Bosons with frustrated hopping on the kagome lattice at fixed chemical potential: moment bootstrap

Each site of the infinite kagome lattice (corner-sharing triangles) holds any number of bosons, n = b†b. A site has 4 neighbours.
H = Σ_⟨ij⟩ (b_i†b_j + h.c.) + 6 Σ n_i(n_i − 1) − 16 Σ n_i.
Bound e, the lowest energy per site over all particle numbers.

Bounds and proved ranges are rounded outwards (lower ends down, upper ends up). Gaps come from the rounded bounds.

For a first lower bound, dropping (b_i + b_j)†(b_i + b_j) ≥ 0 from every bond leaves 6n(n − 1) − 20n on each site. For n = 0, 1, 2, … this convex function starts 0, −20, −28, −24, −8, so e ≥ −28.

Trial states give the upper bounds −20.47 from a mean-field product with ⟨n⟩ = 1.94 and |⟨b⟩| = 0.96; −20.72 from a product of clusters of 3 sites.

The bootstrap works with the moments of a large periodic lattice's ground state, which stays a ground state when averaged over the space group, complex conjugation and the global phase. Let 1 be a neighbour of site 0, and average over the choices. Then
e = −16⟨n⟩ + 6⟨b†²b²⟩ + 4⟨b₀†b₁⟩.
Minimizing this under constraints that the ground state obeys gives a lower bound. For any operators O, the matrix ⟨O†O′⟩ is positive (positivity), and ⟨[H, O]⟩ = 0 (stationarity). As no O can lower the energy, the matrix G(O, O′) = ½⟨O†[H, O′] + O′†[H, O]⟩ is positive too (stability). For example,
G(b, b) = 16⟨n⟩ − 12⟨b†²b²⟩ − 4⟨b₀†b₁⟩
G(b†, b†) = −16 + 8⟨n⟩ + 12⟨b†²b²⟩ + 4⟨b₀†b₁⟩
G(n, n) = −4⟨b₀†b₁⟩
G(b², b²) = 20⟨b†²b²⟩ − 24⟨b†³b³⟩ − 8⟨b₀†²b₀b₁⟩
G(b†b², b†b²) = 4⟨b†²b²⟩ − 20⟨b†³b³⟩ − 12⟨b†⁴b⁴⟩ − 8⟨b₀†²b₀b₁⟩ − 4⟨b₀†³b₀²b₁⟩
G(b†², b†²) = −40 + 64⟨n⟩ + 124⟨b†²b²⟩ + 24⟨b†³b³⟩ + 16⟨b₀†b₁⟩ + 8⟨b₀†²b₀b₁⟩
G(b, b†b²) = 4⟨b†²b²⟩ − 12⟨b†³b³⟩ − 4⟨b₀†²b₀b₁⟩

The first rung is positivity for the operators 1, b₀², b₀³, and b, b† and n on site 0 and its 4 neighbours. Later rungs add stationarity and stability, which grow with the moments in use, and these groups of operators with their adjoints (not counting any that the first rung has):
hops (8 operators): b_i†b_j, n_j on bonds at site 0
far (44 operators): b within three steps
two-step (28 operators): b_i†b_k for two-step paths that contain site 0, other than the hops
cubics (42 operators): b_i, n_i b_i, n_i b_j, b_i†b_j² on the hops' bonds
pairs (17 operators): b_i², b_i b_j there
quartics (25 operators): b_i†²b_i², b_i†²b_i b_j, n_i n_j there
integers: ⟨O†(n₀ − m)(n₀ − m − 1)O′⟩ is positive, for m = 0…3 and O of degree 2 or less
Each dual certificate is checked in interval arithmetic. Its residual is controlled by a priori bounds ⟨b†ᵏbᵏ⟩ ≤ 2.7, 4.5, 5.6, 4.9, … for k = 1, 2, …, which follow from G(bᵏ, bᵏ) ≥ 0.

Each row keeps the earlier constraints. Where there was a choice, the first column shows the gap that each candidate would leave, and the best was taken. Gaps to −20.72 are relative to the size of the best trial state's hopping energy, which is 1.67.
gap if added | added | moments | largest matrix | e ≥ | gap | seconds (other candidates excluded)
– | first rung | 9 | 6 | −24.01 | 197% | 0.03
– | stationarity and stability | 15 | 6 | −24.01 | 197% | 0.02
hops 88%, far 197%, two-step 144%, cubics 136%, pairs 197%, quartics 156%, integers 196% | hops | 58 | 14 | −22.19 | 88% | 0.05
far 88%, two-step 65%, cubics 77%, pairs 81%, quartics 65%, integers 88% | two-step | 178 | 42 | −21.80 | 65% | 0.2
far 65%, cubics 64%, pairs 64%, quartics 54%, integers 65% | quartics | 368 | 67 | −21.63 | 54% | 0.5
far 54%, cubics 51%, pairs 54%, integers 54% | cubics | 509 | 67 | −21.58 | 51% | 1
far 50%, pairs 51%, integers 50% | far | 848 | 67 | −21.55 | 50% | 3
pairs 50%, integers 49% | integers | 861 | 67 | −21.53 | 49% | 3
– | pairs | 861 | 67 | −21.53 | 49% | 4
The last rung has 104 stationarity equations. Its gap is 75% without stability, 64%* without quartics, 57% without two-step, 57% without hops, 54% without cubics, 50% without far, 50% without integers and still 49% without stationarity or without pairs. An asterisk means that the solver stalled short of the optimum, and the entry is the best that was certified with those constraints or some of them.

Some optimal moments of the first and last rungs follow. They are uncertified, and quantities at an optimum use their unrounded values. Extremizing a moment on the last rung, with the energy held below the best trial state's, proves a range for it. A dash marks a first-rung moment that isn't in e.
moment | first rung | last rung | proved range
⟨n⟩ | 2.00 | 1.96 | 1.67 to 2.14
⟨b†²b²⟩ | 2.00 | 2.06 | 1.40 to 2.64
⟨b₀†b₁⟩ | −1.00 | −0.62 | −0.77 to −0.28
⟨n₀n₁⟩ | – | 3.82 | 2.74 to 4.52
⟨b†³b³⟩ | – | 0.42 | 0.06 to 1.16
At the last optimum, G(b, b†b²)² ≤ G(b, b) G(b†b², b†b²) reads 6.82² ≤ 9.14 × 8.67. The bounds leave open whether the density is exactly 2. In all, −21.53 ≤ e ≤ −20.72. Fitted to the last rung's moments, the operator A ≈ b₀ − 0.88n₀b₀ + 0.047 Σ_j b_j − 0.14n₀ Σ_j b_j + 0.12 Σ_j n_j b_j has ⟨A†A⟩ = 0.10 before rounding, against 2.0 for its first term alone, so its square is a nearly tight constraint.

With stationarity, stability, hops, two-step and quartics added, at other chemical potentials:
coefficient of Σ n | e ≥ | trial state's e | ⟨n⟩
−10 | −11.20 | −10.58 | 1.01 to 1.78
−13 | −16.05 | −15.13 | 1.32 to 2.06
−19 | −27.81 | −26.80 | 1.80 to 2.55
−22 | −34.74 | −33.50 | 2.02 to 2.82